Quantum bond vibrations in a C₁₃H₉⁺ skeleton with one four-membered ring, one six-membered ring and one seven-membered ring

In a Su–Schrieffer–Heeger model without Coulomb terms, 12 π electrons in all, each of spin ½, move on 13 carbon atoms, bonded along 1–2–3–4–1, 2–9–8–7–6–5–3, 6–13–12–11–10–7. The one-electron matrix h has −t on each of the 15 bonds, and each t is the coordinate of its own untruncated oscillator, with the potential (t − 1)²/κ and the quantum ω. In units of an unstrained bond's hopping, κ = 0.6 and ω = 0.05. Enclose the ground energy E, counted from the free oscillators' zero-point energy.

Bounds are rounded outwards (lower ones down, upper ones up), and both terms of a bond's energy are rounded so as to lower it. The tables' gaps come from the printed numbers.

At t = 1, det(x + h) = x(x¹² − 15x¹⁰ + 82x⁸ − 203x⁶ − 2x⁵ + 235x⁴ + 6x³ − 115x² − 4x + 17). The occupied Hückel levels are −2.418, −2.075, −1.472, −1.298, −0.896, −0.463, which before rounding give −17.242. A Lewis structure that doubles 1–4, 3–5, 6–13, 7–10, 8–9, 11–12, at t = 1.6, gives E ≤ −6·2.6 = −15.6.

At any geometry the electrons' energy is at least −tr|X| − μ, with X = h − μ, and tr|X| ≤ tr(A + XA⁻¹X)/2 for every matrix A > 0. That is quadratic in the t's, so H lies above a set of softened harmonic oscillators. For μ = 0 and a diagonal A, each atom adds −A/2. A bond gains −ct², with c the mean of 1/A on its two atoms, and its ground energy is −c/(1 − κc) + (ω/2)(√(1 − κc) − 1).
A = 2.1, as in McClelland's bound, gives E ≥ −13·1.05 − 15(0.6667 + 0.0039) = −23.709. Better, take A = 2 on the nine atoms with two bonds and 2.4 on the four atoms with three bonds:
five bonds of type 2–2: c = 1/2, 1 − κc = 7/10, energy −0.7143 − 0.0041
eight bonds of type 2–3: c = 11/24, 1 − κc = 29/40, energy −0.6322 − 0.0038
two bonds of type 3–3: c = 5/12, 1 − κc = 3/4, energy −0.5556 − 0.0034
So E ≥ −(9·2 + 4·2.4)/2 − 5·0.7184 − 8·0.636 − 2·0.559 = −23.598.

From above, relaxing the bonds to t = 1 + κp, with p the bond order, moves the levels to −3.21, −2.76, −2.02, −1.76, −1.26, −0.83, at an elastic cost of 3.231. From the unrounded levels, that determinant gives E ≤ −20.434, and mixing in states with one phonon and one electron–hole pair gives E ≤ −20.459 (20 ms). The unrounded levels' HOMO–LUMO gap goes from 0.463 to 0.939. The tables give upper minus lower bound relative to the upper bound's gain over Hückel, here 3.217. The choice A = |X|, with μ at the Fermi level, makes the inequality exact at one geometry. At the relaxed one its diagonal is 1.67, 1.92, 1.99, 1.63, 1.75, 2.11, 2.12, 1.71, 1.84, 1.79, 1.85, 1.84, 1.80. The first two rows are worked above, and each later bound is a separate certificate with a full matrix A.
A | E ≥ | gap
a number | −23.709 | 101%
by number of bonds | −23.598 | 98%
|X| with every t ≈ 1.34 | no bound: the oscillators are unstable | undefined
|X| at the relaxed geometry | −20.544 | 2.6%
optimized (80 ms) | −20.543 | 2.6%

At the relaxed geometry the comparison potential touches the true one and is convex, so for classical nuclei that geometry is the global minimum (to 10⁻⁶ in energy). The optimized A leaves frequencies of 0.37, 0.60, 0.64, 0.65, 0.67, 0.69, 0.69, 0.73, 0.76, 0.77, 0.80, 0.82, 0.83, 0.85, 0.87 times ω. Against the determinant it loses 0.109, 1.5% of that in the potential's minimum and 98.5% in zero-point energy, while the phonon admixture gains 0.025. Uncertified:
bonds | Hückel p | relaxed t | mean t in the lower bound
1–2 | 0.34 | 1.15 | 1.17
1–4 | 0.81 | 1.54 | 1.52
2–3 | 0.45 | 1.29 | 1.28
2–9 | 0.63 | 1.39 | 1.39
3–4 | 0.29 | 1.12 | 1.13
3–5 | 0.75 | 1.46 | 1.45
5–6 | 0.49 | 1.29 | 1.29
6–7 | 0.50 | 1.31 | 1.30
6–13 | 0.60 | 1.35 | 1.35
7–8 | 0.53 | 1.32 | 1.32
7–10 | 0.57 | 1.33 | 1.33
8–9 | 0.66 | 1.39 | 1.39
10–11 | 0.70 | 1.44 | 1.43
11–12 | 0.62 | 1.36 | 1.36
12–13 | 0.68 | 1.43 | 1.42

one change | range of relaxed t | E ≥, relaxed A | E ≥, optimized A | E ≤ | gap
ω = 0.03 | as above | −20.501 | −20.500 | −20.449 | 1.6%
ω = 0.3 | as above | −21.091 | −21.043 | −20.564 | 14%
ω = 0.5 | as above | −21.528 | −21.412 | −20.632 | 23%
ω = 1 | as above | −22.621 | −22.256 | −20.765 | 42%
κ = 0.1 | 1.03 to 1.08 | −17.792 | −17.792 | −17.774 | 3.4%
κ = 0.2 | 1.05 to 1.17 | −18.341 | −18.341 | −18.307 | 3.2%
κ = 0.3 | 1.07 to 1.26 | −18.891 | −18.890 | −18.842 | 3.0%
κ = 1.2 | 1.18 to 2.12 | unstable | −23.889 | −23.730 | 2.5%
κ = 1.5 | 1.19 to 2.42 | unstable | −25.594 | −25.381 | 2.6%